Is there a gap in a qubit chain with the move 011 ↔ 101?

Each site of an infinite chain has the states |0⟩, |1⟩, and H = Σhᵢ, where hᵢ acts on 3 consecutive sites as P₁ + (1/2)P₂, with orthogonal projectors on
P₁: 2|011⟩ − |101⟩
P₂: the span of |001⟩, |111⟩
Bound Δ, the infimum of the positive spectrum over all finite defects and domain walls between zero-energy states.

All bounds are rounded outwards (lower ones down, upper ones up). The percentage width comes from the printed bounds, as does the percentage after “at least”, which is rounded down.

The moves conserve the count N(1). Up to period 3, the repeating pattern on which no term acts is 0.

Upper bounds. H maps a finite defect in such patterns only to other shapes and positions of it, and any positive level among these is at least Δ. A search of hundreds of defects for low levels gave these examples:
- …000 11001001 000… and …000 101001001 000… form a closed class, which stays in place. On it 10H = [[23,−4], [−4,17]]. Here the lowest level is 3/2.
- …000 11001 000… and …000 101001 000… form a closed class, which stays in place. On it 5H = [[9,−2], [−2,6]]. Here the lowest level is 1.
- …000 1 000… cannot move. On it H = 1/2.

On 4 sites, h₁+h₂ splits the strings on which it acts into connected classes:
0001 (and 3 more with this spectrum): 1/2
0011 0101: [[13,−4], [−4,2]]/10, characteristic polynomial 10x² − 15x + 1, eigenvalues (15 − √185)/20, (15 + √185)/20
0110 1010: [[4,−2], [−2,1]]/5, eigenvalues 0, 1
0111 1011 1101: [[13,−4,0], [−4,10,−4], [0,−4,2]]/10, characteristic polynomial 50x³ − 125x² + 72x − 1, eigenvalues 0.0142, 0.869, 1.62
1111: 1

On 5 sites, h₁+h₂+h₃ has these classes:
00001 (and 7 more with this spectrum): 1/2
00011 00101: [[13,−4], [−4,7]]/10, eigenvalues 1/2, 3/2
00110 01010: [[13,−4], [−4,2]]/10, characteristic polynomial 10x² − 15x + 1, eigenvalues (15 − √185)/20, (15 + √185)/20
00111 01011 01101 10011 10101: [[18,−4,0,0,0], [−4,10,−4,0,0], [0,−4,10,0,−4], [0,0,0,13,−4], [0,0,−4,−4,4]]/10, characteristic polynomial 1250x⁵ − 6875x⁴ + 13675x³ − 11675x² + 3743x − 182, eigenvalues 0.0586, 0.635, 1.28, 1.53, …
01100 10100: [[4,−2], [−2,1]]/5, eigenvalues 0, 1
01110 10110 11010: [[13,−4,0], [−4,10,−4], [0,−4,2]]/10, characteristic polynomial 50x³ − 125x² + 72x − 1, eigenvalues 0.0142, 0.869, 1.62
01111 10111 11011 11101: [[18,−4,0,0], [−4,15,−4,0], [0,−4,10,−4], [0,0,−4,7]]/10, characteristic polynomial (x − 1)(2x − 3)(50x² − 125x + 39), eigenvalues (25 − √313)/20, 1, 3/2, (25 + √313)/20
11110: 1
11111: 3/2

Lower bounds. Let εₘ be the least nonzero level of m consecutive terms with open ends. Terms more than 2 apart commute, so their products are ≥ 0, and ‖h‖ ≤ 1. Squaring the block and adding its translates, as Knabe did, then gives Δ ≥ (mεₘ − 2²)/(m − 2), which no length below makes positive. More flexibly, a semidefinite program makes Σᵢⱼhᵢhⱼ/(m − |i − j|) − γΣhᵢ/m + Y⊗1 − 1⊗Y ≥ 0 on the block, where Y acts on the excited states of m − 1 terms, within each class of strings that they connect. Over all translates Y cancels and only distant products are missing, so H² ≥ γH and Δ ≥ γ.
m | largest matrix | εₘ ≥ | in the class of | unknowns in Y | γ | seconds
3 | 5 | 0.0142 | 01110 | 15 | fails (≈ −0.086) | 0.04
4 | 9 | 0.0142 | 011100 | 48 | 0.185 | 0.2
5 | 14 | 0.0142 | 0111000 | 139 | 0.283 | 0.3
6 | 28 | 0.0142 | 01110000 | 419 | 0.327 | 0.7
7 | 48 | 0.0142 | 011100000 | 1281 | 0.412 | 2
8 | 90 | 0.0142 | 0111000000 | 4153 | 0.456 | 23
9 | 165 | 0.0142 | 01110000000 | – | not run | 0.4

What mattered at m = 7. Each version of that inequality is limited by a worst block state (uncertified), whose products at distance 0, 1, … add up to about the best γ, in units of its energy. With Y = 0 it has 37, 63, ≈0, ≈0, ≈0, ≈0, ≈0% of its energy on successive terms, whereas Y forces equal shares.
version | % of its energy in the leading parts of h | products by distance | γ
Y = 0 | P₂: 56, P₁: 44 | 0.720, −0.822, ≈0, ≈0, ≈0, ≈0, ≈0 | none
no products beyond distance 2 | P₂: 65, P₁: 35 | 0.675, −0.508, −0.034 | 0.133
full | P₂: 72, P₁: 28 | 0.640, −0.519, 0.044, 0.056, 0.079, 0.058, 0.055 | 0.412

So 0.456 ≤ Δ ≤ 1/2, a width of 8.8% of the upper bound. The level ε₉ ≤ 0.0143, with 35, 65, ≈0, ≈0, ≈0, ≈0, ≈0, ≈0, ≈0% of its energy on successive terms, lies at least 96% below Δ: the ends put it inside the bulk gap.